Moment hierarchy for a compass–Γ-type model on the Shastry–Sutherland lattice, K = (−1, −1, −1), Γ = −0.3

Spins 1/2 with Pauli matrices σ = (X, Y, Z) sit on the infinite Shastry–Sutherland lattice (a square lattice with orthogonal diagonal dimers, equivalent to the tiling 3².4.3.4). Its 2D cell has four sites (A1 to A4), and A2(−1,0) is A2 shifted by (−1,0) cells. Each cell's ten bonds form three symmetry classes:
class 1, K₁ = −1: x-bonds A1–A2, A1–A2(−1,0), A3–A4, A3–A4(−1,0) (making chains)
class 2, K₂ = −1: y-bonds A1–A3, A1–A3(0,1), A2–A4, A2–A4(0,1) (making chains)
class 3, K₃ = −1: y-bonds A1–A4(−1,1), A2–A3 (making dimers)
H = Σ K σᵞᵢσᵞⱼ + Γ Σ (σᵅᵢσᵝⱼ + σᵝᵢσᵅⱼ) counts each bond once, with Γ = −0.3. Here γ is the bond's own axis, and α and β are the other two. Bound the ground-state energy per site, e.

Bounds and proved ranges are rounded outwards (lower ends down, upper ends up). Gaps and percentages come from the printed numbers.

Let k₁, k₂, k₃ be the means of ⟨σᵞσᵞ⟩ over each class and g₁, g₂, g₃ those of ⟨σᵅσᵝ + σᵝσᵅ⟩ over each class. Then e = −k₁ − k₂ − 0.5 k₃ − 0.3 g₁ − 0.3 g₂ − 0.15 g₃. One bond is diagonal in Bell states, with levels 1, 1, −0.4, −1.6. Term by term, e ≥ −(5/2) × 1.6 = −4.0000.

Any state bounds e from above. These repeat a unit along the given cell vectors, perhaps with commuting or disjoint gates on top, so that interval arithmetic can evaluate them on the infinite lattice.
optimized unit | repeated by | e ≤
four unentangled spins | (1,0) (0,1) | −1.5737
four spins with 10 commuting gates exp(−iθSᶻSᶻ), one a bond, in local axes | (1,0) (0,1) | −1.7537
one 16-site cluster | (2,0) (0,2) | −1.7141
one 16-site cluster joined by three 4-site gates | (2,0) (0,2) | −1.7667

The matrix ⟨P†Q⟩ over any list of operators is positive semidefinite in every state. A ground state averaged over symmetries keeps its energy, so entries can be equated under translations and 4 point operations, and many vanish or coincide by spin symmetries and time reversal. Optimizing over the remaining entries, or moments, is a semidefinite program, whose dual certificate is verified in interval arithmetic. The list is centred on A1, with 1 included, and reach is the sum of an operator's sites' distances from the centre, in bonds. For example, with A1, A2, A3, A4(−1,1) as sites 0 to 3, the matrix's real part includes
P \ Q | X₀ | X₁ | Z₂ | iZ₀Y₃ | iZ₀Z₁
X₀ | 1 | k₁ | ⟨X₀Z₂⟩ | k₃ | ⟨Y₀Z₁⟩
X₁ | k₁ | 1 | (1/2)g₃ | 0 | ⟨Z₀Y₁⟩
Z₂ | ⟨X₀Z₂⟩ | (1/2)g₃ | 1 | 0 | 0
iZ₀Y₃ | k₃ | 0 | 0 | 1 | ⟨Z₁Y₃⟩
iZ₀Z₁ | ⟨Y₀Z₁⟩ | ⟨Z₀Y₁⟩ | 0 | ⟨Z₁Y₃⟩ | 1

rung | operators added (how many) | moments | e ≥ | relative gap to −1.7667 | seconds
1 | X, Y, Z to reach 1 (18); H's own bond strings to reach 1 (15) | 78 | −1.9757 | 12% | <0.1
2 | X, Y, Z to reach 3 (99); H's own bond strings to reach 2 (24) | 639 | −1.9364 | 9.6% | 0.4
3 | other Pauli strings on bonds to reach 2 (48) | 1320 | −1.8243 | 3.3% | 2
4 | X, Y, Z to reach 6 (339); H's own bond strings to reach 4 (93) | 5079 | −1.8110 | 2.5% | 110

Starting from rung 3's −1.8243, each group of operators is either dropped or extended by one shell, and the extensions' gains were used to choose rung 4:
operators | e ≥ if dropped | next reach (how many) | moments | e ≥ if extended
X, Y, Z | −1.9352 | 4 (162) | 1710 | −1.8163
H's own bond strings | −1.8271 | 3 (66) | 2862 | −1.8234
other Pauli strings on bonds | −1.9364 | not run | – | –
Dropping other Pauli strings on bonds costs most, 0.1121 or 195% of that rung's gap. Of the extensions that were run, that of X, Y, Z gains most, 0.008 or 14% of that rung's gap.

Rung 4 raises the −4.0000 found by hand to −1.8110, with a separate certificate that isn't printed. So −1.8110 ≤ e ≤ −1.7667, which is 0.1930 to 0.2373 below the unentangled state's −1.5737. Diagonalizing 16 sites with periods (2,0) (0,2) gives an uncertified −1.7767. Minimizing and maximizing a mean under rung 3 and e ≤ −1.7667 bounds it too.
symmetry-averaged mean | rung 4, uncertified | best trial state | proved range
k₁ | 0.318 | 0.256 | 0.140 to 0.560
k₂ | 0.710 | 0.748 | 0.429 to 0.901
k₃ | 0.713 | 0.752 | not run
g₁ | 0.640 | 0.622 | not run
g₂ | 0.511 | 0.434 | not run
g₃ | 0.541 | 0.464 | 0.039 to 1.034

At other values of Γ, rung 3 and a state with commuting gates, its repeating unit and angles chosen afresh for each row, give these bounds, beside some of the rung's uncertified means:
Γ | e ≥ | e ≤ | relative gap | g₁ | g₂ | g₃
−0.9 | −3.0069 | −2.8187 | 6.7% | 0.81 | 0.87 | 0.90
−0.7 | −2.5837 | −2.4281 | 6.4% | 0.81 | 0.84 | 0.87
−0.5 | −2.1772 | −2.0588 | 5.8% | 0.79 | 0.76 | 0.80
−0.1 | −1.6342 | −1.5996 | 2.2% | 0.20 | 0.15 | 0.16
0.1 | −1.6342 | −1.5996 | 2.2% | −0.20 | −0.15 | −0.16
0.5 | −2.1772 | −2.0588 | 5.8% | −0.79 | −0.76 | −0.80